Replacing the long-range repulsion in decapentaene by a short-range lower bound

The molecule is C₁₀H₁₂, with the SMILES C=CC=CC=CC=CC=C. Its 10 carbons, numbered in that order, have one π orbital each, and the nine bonds are 1–2–…–10. The Hamiltonian is H = −t Σ hᵢⱼ + U Σ nᵢ↑nᵢ↓ + Σ Vᵢⱼ(nᵢ − 1)(nⱼ − 1), where hᵢⱼ = Σσ (c†ᵢσ cⱼσ + h.c.) hops along a bond. Here t = 2.4 eV and U = 11.26 eV. The geometry is idealized as flat, with bonds of 1.4 Å and 120° angles; 1–2–3–4, 2–3–4–5, 3–4–5–6, 4–5–6–7, 5–6–7–8, 6–7–8–9 and 7–8–9–10 are trans. The last sum has each pair of atoms once. At r Å apart, Vᵢⱼ is Ohno's form U/√(1 + (Ur/14.4)²) rounded to 0.01 eV, which at the shortest distances gives 7.59 eV at 1.40 Å, 5.25 eV at 2.425 Å and 3.67 eV at 3.704 Å.

E₀ is the lowest energy of this finite Pariser–Parr–Pople model with 10 π electrons. How much of the repulsion can a short-range model keep, while staying below it as an operator?

Bounds are rounded outwards (lower ones down, upper ones up), and the uniform repulsion W is rounded down. Errors come from the printed numbers.

Up to one-body terms the repulsion is ½Σᵢⱼ Vᵢⱼnᵢnⱼ, with Vᵢᵢ = U. Its rows for inequivalent atoms are:
atom 1: 11.26, 7.59, 5.25, 3.67, 2.87, 2.31, 1.95, 1.67, 1.47, 1.31
atom 2: 7.59, 11.26, 7.59, 5.25, 3.67, 2.87, 2.31, 1.95, 1.67, 1.47
atom 3: 5.25, 7.59, 11.26, 7.59, 5.25, 3.67, 2.87, 2.31, 1.95, 1.67
atom 4: 3.67, 5.25, 7.59, 11.26, 7.59, 5.25, 3.67, 2.87, 2.31, 1.95
atom 5: 2.87, 3.67, 5.25, 7.59, 11.26, 7.59, 5.25, 3.67, 2.87, 2.31

Put xᵢ = nᵢ − 1, so that Σxᵢ = 0; all eigenvalues below are on such neutral vectors. If V − W is positive semidefinite on them, dropping ½x·(V − W)x can only lower the energy. This is Onsager's argument, and it leaves the repulsion W and a one-body potential. The simpler model's ground state, tried in the full H, also gives an upper bound. A uniform on-site W can be as large as V's least eigenvalue, 2.431 eV, whose charge pattern is (0.03, −0.11, 0.26, −0.41, 0.50, −0.50, 0.41, −0.26, 0.11, −0.03). With W = 2.43 eV, the dropped term's mean in H's numerical ground state is spread over V's eigenvectors as follows.

eigenvalue v | ⟨x²⟩ along it | ½(v − 2.43)⟨x²⟩
2.431 | 0.6784 | 0.0003
2.433 | 0.6245 | 0.001
2.639 | 0.5742 | 0.060
3.151 | 0.5018 | 0.181
4.073 | 0.4940 | 0.406
5.813 | 0.2798 | 0.473
8.445 | 0.1772 | 0.533
13.827 | 0.1004 | 0.572
22.162 | 0.0394 | 0.389

A small semidefinite program then chooses, for each of three ranges, a W that is positive semidefinite on neutral vectors and makes that mean nearly least, and V − W ⪰ 0 is checked exactly after rounding. The table has one entry of each symmetry class where some W isn't 0.

atom or pair | V | W on-site | W up to one bond | W up to two bonds
1 | 11.26 | 5.20 | 6.87 | 8.71
2 | 11.26 | 1.25 | 4.48 | 7.43
3 | 11.26 | 3.03 | 3.00 | 6.21
4 | 11.26 | 2.15 | 4.25 | 5.17
5 | 11.26 | 2.48 | 3.43 | 6.08
1–2 | 7.59 | 0 | 2.30 | 4.52
2–3 | 7.59 | 0 | 0.64 | 3.27
3–4 | 7.59 | 0 | 0.75 | 2.15
4–5 | 7.59 | 0 | 1.18 | 2.29
5–6 | 7.59 | 0 | 0.54 | 2.75
1–3 | 5.25 | 0 | 0 | 1.75
2–4 | 5.25 | 0 | 0 | 0.70
3–5 | 5.25 | 0 | 0 | 0.76
4–6 | 5.25 | 0 | 0 | 0.73

Each interacting model's energy is certified by Barta's inequality in Lieb's cone of spin-reflection-positive states, in about 0.1 s. The best determinant found, which breaks spin symmetry with |n↑ − n↓| up to 0.46, gives −18.668 eV, which is 1.539 eV above the last row's upper bound. Errors are measured from that bound, as shares of this correlation energy.

W | largest eigenvalue of V − W | dropped term's mean in H's state | Σ⟨nᵢ↑nᵢ↓⟩ in the simpler model | E₀ ≥ | E₀ ≤ | lower bound's error
none (Hartree) | 22.16 | 6.831 | 2.50 | −28.929 | −17.961 | 567%
uniform on-site | 19.73 | 2.615 | 2.07 | −23.377 | −19.362 | 206%
on-site | 19.42 | 2.086 | 1.98 | −22.751 | −19.511 | 165%
up to one bond | 15.73 | 1.388 | 1.91 | −21.806 | −19.910 | 104%
up to two bonds | 8.74 | 0.429 | 1.79 | −20.665 | −20.173 | 30%
all of V | 0.00 | 0.000 | 1.73 | −20.208 | −20.207 | –

Cutting V off in the fluctuations x, while keeping the one-body potential, isn't safe. Taking U alone or U and the bonds' Vᵢⱼ as W leaves least eigenvalues of −8.83 and −9.69 eV in V − W, and gives energies of about −11.501 and −23.561 eV, the first of which is above E₀.